A moment hierarchy for spins 3/2 on a gyroelongated hexagonal bipyramid

All 14 sites have spin s = 3/2. H = Σ J Sᵢ·Sⱼ over 36 bonds:
J = 1 on the path 1–2–…–12, 1–6, 1–7, 1–8, 1–13, 2–8, 2–9, 2–13, 3–9, 3–10, 3–13, 4–10, 4–11, 4–13, 5–11, 5–12, 5–13, 6–12, 6–13, 7–12, 7–14, 8–14, 9–14, 10–14, 11–14, 12–14
It has 2.7×10⁸ states and 24 site symmetries. Enclose its ground-state energy E₀.

Bounds are rounded outwards (lower ones down, upper ones up). Gaps and percentages come from the printed bounds.

Luttinger–Tisza. As a matrix, J + diag(μ) ⪰ 0 for μ = 2 on {1…12} and 3 on {13,14}. Then H + ½Σ μSᵢ² is a sum of squares, and E₀ ≥ −½Σ μ s(s+1) = −½(12×2×3.75 + 2×3×3.75) ≥ −56.250. With s² instead, unentangled states have ⟨H⟩ ≥ −33.750.

Or split H into solvable pieces and their symmetry images, and add up the minima. S(A) sums the spins on the sites A:
  0.25 S(1,2,8)² ≥ 0.25×(1/2)×(3/2) = 0.1875 [12 images]
  0.25 S(1,2,13)² ≥ 0.25×(1/2)×(3/2) = 0.1875 [12 images]
Pairs in several pieces get their full J: 2×0.5 = 1 on 1–2, 1–7, 1–13 (and pairs equivalent by symmetry). Subtract the squares' s(s+1) terms, 18×3.75 = 67.5. So E₀ ≥ 12×0.1875 + 12×0.1875 − 67.5 = −63.

From above, couple spins of sizes a and b to c (a ⊗ b → c), step by step. In a coupled state Sᵢ acts as gᵢS(A) (projection theorem), with g = 1 at first. Joining A to B adds the energy K times the product S(A)·S(B), where K = Σ J gᵢgⱼ over the bonds between them:
  Align S(1,3,5) to 9/2: g = 1/3.
  Align S(2,4,6) to 9/2: g = 1/3.
  Align S(7,9,11) to 9/2: g = 1/3.
  Align S(8,10,12) to 9/2: g = 1/3.
  S(1,3,5) with S(2,4,6), 9/2 ⊗ 9/2 → 4: product (20 − 24.75 − 24.75)/2 = −14.75, K = 6×1×(1/3)×(1/3) = 2/3, energy −59/6; g scales by 1/2 and 1/2.
  S(1…6) with S₁₃, 4 ⊗ 3/2 → 5/2: product (8.75 − 20 − 3.75)/2 = −7.5, K = 6×1×(1/6) = 1, energy −7.5; g scales by (20 − 7.5)/8.75 = 10/7 and −3/7.
  S(1…6,13) with S₁₄, 5/2 ⊗ 3/2 → 4: product (20 − 8.75 − 3.75)/2 = 3.75, K = 0, energy 0; g scales by (8.75 + 3.75)/20 = 5/8 and 3/8.
  S(1…6,13,14) with S(8,10,12), 4 ⊗ 9/2 → 9/2: product (24.75 − 20 − 24.75)/2 = −10, K = 6×1×(25/168)×(1/3) + 3×1×(1/3)×(3/8) = 113/168, energy −565/84; g scales by (20 − 10)/24.75 = 40/99 and 59/99.
  S(1…6,8,10,12,13,14) with S(7,9,11), 9/2 ⊗ 9/2 → 0: product (0 − 24.75 − 24.75)/2 = −24.75, K = 6×1×(125/2079)×(1/3) + 6×1×(59/297)×(1/3) + 3×1×(5/33)×(1/3) = 1391/2079, energy −1391/84.
So E₀ ≤ −59/6 − 7.5 − 565/84 − 1391/84 = −853/21, with S = 0.

Matrix-product states of spin 0 keeping 10, 30, 100 and 300 multiplets (26 s) certify E₀ ≤ −41.088, −42.627, −43.115 and −43.233. From below, minimize ⟨H⟩ over moments that obey ⟨O†O⟩ ≥ 0 for O in a growing span of operators, and two commutator conditions that any ground state meets. Quadratics are Sᵢ·Sⱼ, Sᵢ×Sⱼ and the symmetric traceless tensors SᵢᵃSⱼᵇ (also with i = j). Gaps are relative to the best trial energy, −43.233:
  the identity and the 14 spins, which is Luttinger–Tisza with the best μ (9 moments, <0.1 s): E₀ ≥ −56.250, gap 30%
  + quadratics on the 36 bonds (121 moments, 0.1 s): E₀ ≥ −46.145, gap 6.7%
  + quadratics on 78 pairs within distance 2 (230 moments, 0.2 s): E₀ ≥ −45.694, gap 5.7%
  + quadratics on all 91 pairs (231 moments, 0.3 s): no gain at this precision
  + ⟨[H, Sᵢ·Sⱼ×Sₖ]⟩ = 0 (231 moments, 0.2 s): E₀ ≥ −45.666, gap 5.6%
  + ⟨[O†, [H, O]]⟩ ≥ 0 (231 moments, 1 s): E₀ ≥ −45.312, gap 4.8%
  + Sᵢ(Sⱼ·Sₖ) and Sᵢ·Sⱼ×Sₖ on connected sites (2557 moments, 16 s): E₀ ≥ −44.389, gap 2.7%
So −3.1707 ≤ E₀/14 ≤ −3.0880. Entanglement gains at least −33.75 + 43.233 = 9.483, and the enclosure's width, 1.156, is 12% of that.

The quadratics gain 10.556 in reaching −45.694. That bound falls to −47.465 (17% of the gain lost) without Sᵢ·Sⱼ, falls to −54.316 (82% of the gain lost) without Sᵢ×Sⱼ and barely changes without the tensors.

Uncertified mean ⟨Sᵢ·Sⱼ⟩ in the last relaxation (trial state in brackets), for 90 of the 91 pairs:
  distance 1: −1.23 (−1.63) on 12 pairs like 1–2, −1.21 (−0.78) on 12 pairs like 1–7, −1.25 (−1.20) on 12 pairs like 1–13
  distance 2: 0.94 (1.78) on 12 pairs like 1–3, 0.38 (−0.90) on 6 pairs like 1–4, 0.47 (−0.15) on 12 pairs like 1–9, 0.97 (0.89) on 12 pairs like 1–14
  distance 3: −0.89 (−0.50) on 12 pairs like 1–10
The pieces' gap of 46% arises as the trial state's unrounded correlations give 0.25 S(1,2,8)² ≈ 1.2 against 0.1875 and 0.25 S(1,2,13)² ≈ 0.80 against 0.1875.

With ⟨H⟩ at most the trial energy, quadratics and commutators certify that in any ground state ⟨Sᵢ·Sⱼ⟩, averaged over the 12 pairs like 1–7, is in [−2.22, −0.38], out of [−3.75, 2.25]. Likewise S(S+1) ≤ 8.6, so the total spin is at most 2.